Rydberg blockade on a king's graph with vacancies (7 atoms), at detuning Δ = 2

7 atoms sit on a square grid of spacing 1 (dots are empty):
  1  .  .  2
  3  4  .  5
  .  .  6  7
A radius of 1.6 blockades 8 pairs: 1–3, 1–4, 2–5, 3–4, 4–6, 5–6, 5–7, 6–7. No such pair may be doubly excited. In units of half the Rabi frequency, H = −Σ σˣᵢ − Δk on the allowed configurations, where k counts excited atoms and Δ = 2. Bound the lowest energy E₀.

Bounds, including those on Hψ/ψ, ⟨k⟩ and the cliques' levels, are rounded outwards (lower ones down, upper ones up). Widths come from the printed bounds.

Keeping the blockade only inside the cliques {1,3,4}, {2}, {5,6,7} enlarges the space, which can only lower the energy. Each clique is then a superatom whose drive grows as √size, with lowest level −(2 + √(4 + 4×3))/2 = −3 and −(2 + √(4 + 4×1))/2 > −2.415, so E₀ ≥ −2×3 − 2.415 = −8.415.

Off-diagonal elements are ≤ 0, so E₀ ≥ min Hψ/ψ for any ψ > 0 (Barta). The N(k) configurations with k excitations leave at most F(k) atoms free to be excited. Take ψ = 1ᵏ. Then Hψ/ψ (last column) is lowest for an excited set that leaves the most free:
k | N | such a set | its free atoms | F | −k − 2k − F ≥
0 | 1 | {} | {1…7} | 7 | −7
1 | 7 | {2} | {1,3,4,6,7} | 5 | −8
2 | 13 | {2,7} | {1,3,4} | 3 | −9
3 | 5 | {1,2,6} | {} | 0 | −9
So this ψ gives E₀ ≥ −9.00. From above, ψ = 1.6ᵏ weights the rows by N×2.56ᵏ ≈ 1, 17.9, 85.2, 83.9. The unrounded weights give ⟨k⟩ ≥ 2.340, so E₀ ≤ −(2 + 2/1.6)⟨k⟩ ≤ −7.60.

Now let ψ be any function of k. Barta gives E₀ ≥ −8.84 if every ratio r(k) = ψ(k+1)/ψ(k) has F(k)r(k) ≤ 8.84 − 2k − k/r(k−1). Rounding each down:
  r(0) = 8.84/7 → 1.262
  r(1) = (8.84 − 2 − 1/1.262)/5 → 1.209
  r(2) = (8.84 − 4 − 2/1.209)/3 → 1.061
and finally 8.84 − 6 − 3/1.061 ≈ 0.012 ≥ 0. This is a tridiagonal eigenproblem with squared off-diagonals (k+1)F(k) = 7, 10, 9. Rayleigh's upper bound replaces F(k) by its mean (k+1)N(k+1)/N(k), giving 7, 2²×13/7 ≈ 7.43, 3²×5/13 ≈ 3.46.

Or each excited atom brings its own factor:
atoms | neighbours | factor | true occupation ≈
2 | 2: {5} | 2.15 | 0.84
1, 3 | 1: {3,4} | 1 | 0.31
7 | 7: {5,6} | 1.37 | 0.55
4 | 4: {1,3,6} | 1 | 0.13
5 | 5: {2,6,7} | 0.31 | 0.004
6 | 6: {4,5,7} | 1.37 | 0.24
Of the 26 configurations, none is worse than the first of these three:
  {5} excited, {1,3,4} free: −2 − 1/0.31 − 3×1 ≥ −8.226
  {4,5} excited, none free: −4 − 1/1 − 1/0.31 ≥ −8.226
  {1,5} excited, none free: −4 − 1/1 − 1/0.31 ≥ −8.226
So E₀ ≥ −8.226, against −9.00 with one factor.

Barta's and Rayleigh's bounds, each optimized separately, with parameters counted after symmetry and widths relative to the 2.0272 that driving provably gains below −6:
  ψ(k), from the two tridiagonal eigenvalues (3 parameters): [−8.8328, −7.6563], 58%
  a factor per excited atom (6 parameters): [−8.1968, −8.0147], 9.0%
  × a function of k (8 parameters): [−8.1771, −8.0155], 8.0%
  × a factor per free atom (11 parameters): [−8.0514, −8.0268], 1.2%
  × pair factors at distance 2 in the blockade graph (13 parameters): [−8.0500, −8.0269], 1.1%
  eigenvector (all 26 configurations): [−8.0273, −8.0272]

Eigenvectors also give E₀ ≥ −7.4403 at Δ = 1.75 and −8.6337 at 2.25. By concavity in Δ, the ground state's ⟨k⟩ lies between 4(8.0272 − 7.4403) = 2.3476 and 4(8.6337 − 8.0272) = 2.426. So a measurement finds one of the 5 maximum independent sets with probability ≥ ⟨k⟩ − 2 ≥ 0.3476 (numerically 0.51).